Contact forces on a line: energy bounds for ABCD with masses 4 : 4 : 3 : 2

Particles on a continuous line, at zero total momentum, have H = Σpᵢ²/2mᵢ − Σgᵢⱼ δ(xᵢ − xⱼ), with ħ = 1, masses m_A = 4, m_B = 4, m_C = 3 and m_D = 2, and couplings g_AB = 4, g_AC = 1, g_AD = 0, g_BC = 2, g_BD = 0 and g_CD = 3. Bound the bottom E of the spectrum of ABCD, and test its stability.

Bounds given as decimals are rounded outwards (lower ones down, upper ones up), and decimal values of ε down. Percentages come from the printed numbers.

Pairs. If the kinetic energy is shared out as Σaᵢⱼpᵢⱼ², with pᵢⱼ conjugate to xᵢ − xⱼ, each attractive pair contributes at least −g²/4a. With μ the reduced mass, the naive a = 1/(6μ) drops the pairs' overall motion, and Hall and Post's a = (mᵢ + mⱼ)/(2μΣm) does not. Their optimized version also mixes spectators' momenta into each pᵢⱼ (particles are numbered alphabetically). Percentages are gaps to the best upper bound, relative to its size.
The attractive pairs AB, AC, BC and CD get a = (1/12, 7/72, 7/72, 5/36) and E ≥ −48 − 18/7 − 72/7 − 81/5 = −2697/35 (162%), or a = (2/13, 49/312, 49/312, 25/156) and E ≥ −26 − 78/49 − 312/49 − 351/25 ≥ −48.00 (63%). With p₁₂ = (p₁ − p₂)/2 − (1/19)p₃ − (2/57)p₄, p₁₃ = (p₁ − p₃)/2 + (5/19)p₂ − (16/133)p₄, p₂₃ = (p₂ − p₃)/2 + (38/127)p₁ − (14/127)p₄ and p₃₄ = (p₃ − p₄)/2 + (153/508)p₁ + (155/508)p₂, the shares can be a = (0.23774, 0.091348, 0.17657, 0.37626), rounded down, and E ≥ −31.21 (6.2%).

Orderings. Cut space into the orderings of the particles, and split each contact's g into shares y and y′ for the two orderings that meet there. In one ordering, give the particles numbers u that step up by y from left to right. Completing the squares |∂ᵢΨ + 2mᵢuᵢΨ|², with Σmu shifted to 0, absorbs those shares and leaves the energy ε = −2[Σmu² − (Σmu)²/Σm], so E ≥ min ε. One choice is y = g/2. Another is Barta's, 2mᵢuᵢ = −∂ᵢ ln ψ for ψ = exp(−Σκᵢⱼ|xᵢ − xⱼ|) with κ = μg, and then ε is ψ's local energy. Mirror images are counted together.
Here κ = 8 (AB), 12/7 (AC), 0 (AD), 24/7 (BC), 0 (BD) and 18/5 (CD).
ordering | ε for y = g/2 | 2mu from ψ | its ε
ABCD | −63 | −68/7, 32/7, 54/35, 18/5 | −18.05
ABDC | −567/13 | −68/7, 32/7, −18/5, 306/35 | −1489/49
ACBD | −150/13 | −68/7, −186/35, 80/7, 18/5 | −36.07
ACDB | −279/13 | −68/7, −186/35, 18/5, 80/7 | −36.07
ADBC | −60/13 | −68/7, −18/5, 32/7, 306/35 | −1489/49
ADCB | −405/13 | −68/7, −18/5, 66/35, 80/7 | −31.96
BACD | −631/13 | −80/7, 44/7, 54/35, 18/5 | −24.91
BADC | −567/13 | −80/7, 44/7, −18/5, 306/35 | −1825/49
BCAD | −141/13 | −80/7, −66/35, 68/7, 18/5 | −31.96
BDAC | −15/13 | −80/7, −18/5, 44/7, 306/35 | −1825/49
CABD | −423/13 | −306/35, −44/7, 80/7, 18/5 | −1825/49
CBAD | −540/13 | −306/35, −32/7, 68/7, 18/5 | −1489/49
Halving is limited by ABCD, where u = (0, 2, 3, 9/2) and E ≥ −2[167/2 − 26²/13] = −63 (114%). Barta's choice is limited by BADC, and gives E ≥ −1825/49 (27%).

Best shares. Maximizing min ε, with y + y′ ≥ g at each contact, is a convex problem, whose solution is rounded here. The last column compares its multipliers with the orderings' probabilities in the best one-term trial state, each rounded so that they add up to 1.
ordering | y | ε | probability
ABCD | 1.9, 0.11, 0.98 | −29.72 | 0.133 / 0.180
ABDC | 1.95, −1.32, 2.02 | −29.63 | 0.097 / 0.095
ACBD | 0.56, 1.89, −0.35 | −29.72 | 0.088 / 0.078
ACDB | 0.33, 1.69, 0.35 | −29.52 | 0.031 / 0.029
ADBC | 0.41, 1.32, 0.97 | −29.76 | 0.040 / 0.047
ADCB | 0.17, 1.31, 1.03 | −29.87 | 0.033 / 0.033
BACD | 2.1, −0.22, 1.04 | −29.79 | 0.131 / 0.150
BADC | 2.05, −1.42, 1.96 | −29.79 | 0.097 / 0.079
BCAD | 1.32, 1.22, −0.17 | −29.82 | 0.082 / 0.075
BDAC | 0.53, 1.42, 0.67 | −29.73 | 0.035 / 0.034
CABD | 0.44, 2.08, −0.53 | −29.69 | 0.116 / 0.093
CBAD | 0.68, 1.92, −0.41 | −29.85 | 0.117 / 0.107
So E ≥ −29.87, and with six decimals in y, E ≥ −29.75 (1.2%, 0.09 s).

Upper bounds. The state exp(−Σ c × gap between neighbours) is continuous if each rate c depends only on the two groups that the gap separates, and an ordering then has weight Π1/c, as does its mirror image.
Barta's ψ has c = 68/7 (A|BCD), 80/7 (B|ACD), 306/35 (C|ABD), 18/5 (D|ABC), 36/7 (AB|CD), 526/35 (AC|BD) and 466/35 (AD|BC), and the weighted mean of its unrounded ε gives E ≤ −28.66. Rates (10, 12, 8.4, 4.4, 6.5, 15, 13) give −29.11, and a sum of six such terms gives −29.40 (6.0 s).

Result. The same method bounds the fragments, whose energies are the break-up thresholds. For the whole cluster, −29.75 ≤ E ≤ −29.40. The thresholds obey E(ABC) ≥ −23.48, E(CD) + E(AB) ≥ −21.40, E(ABD) ≥ −16.01 and E(BCD) ≥ −9.38, and the rest are no lower than the last, so ABCD is stable by at least 5.9.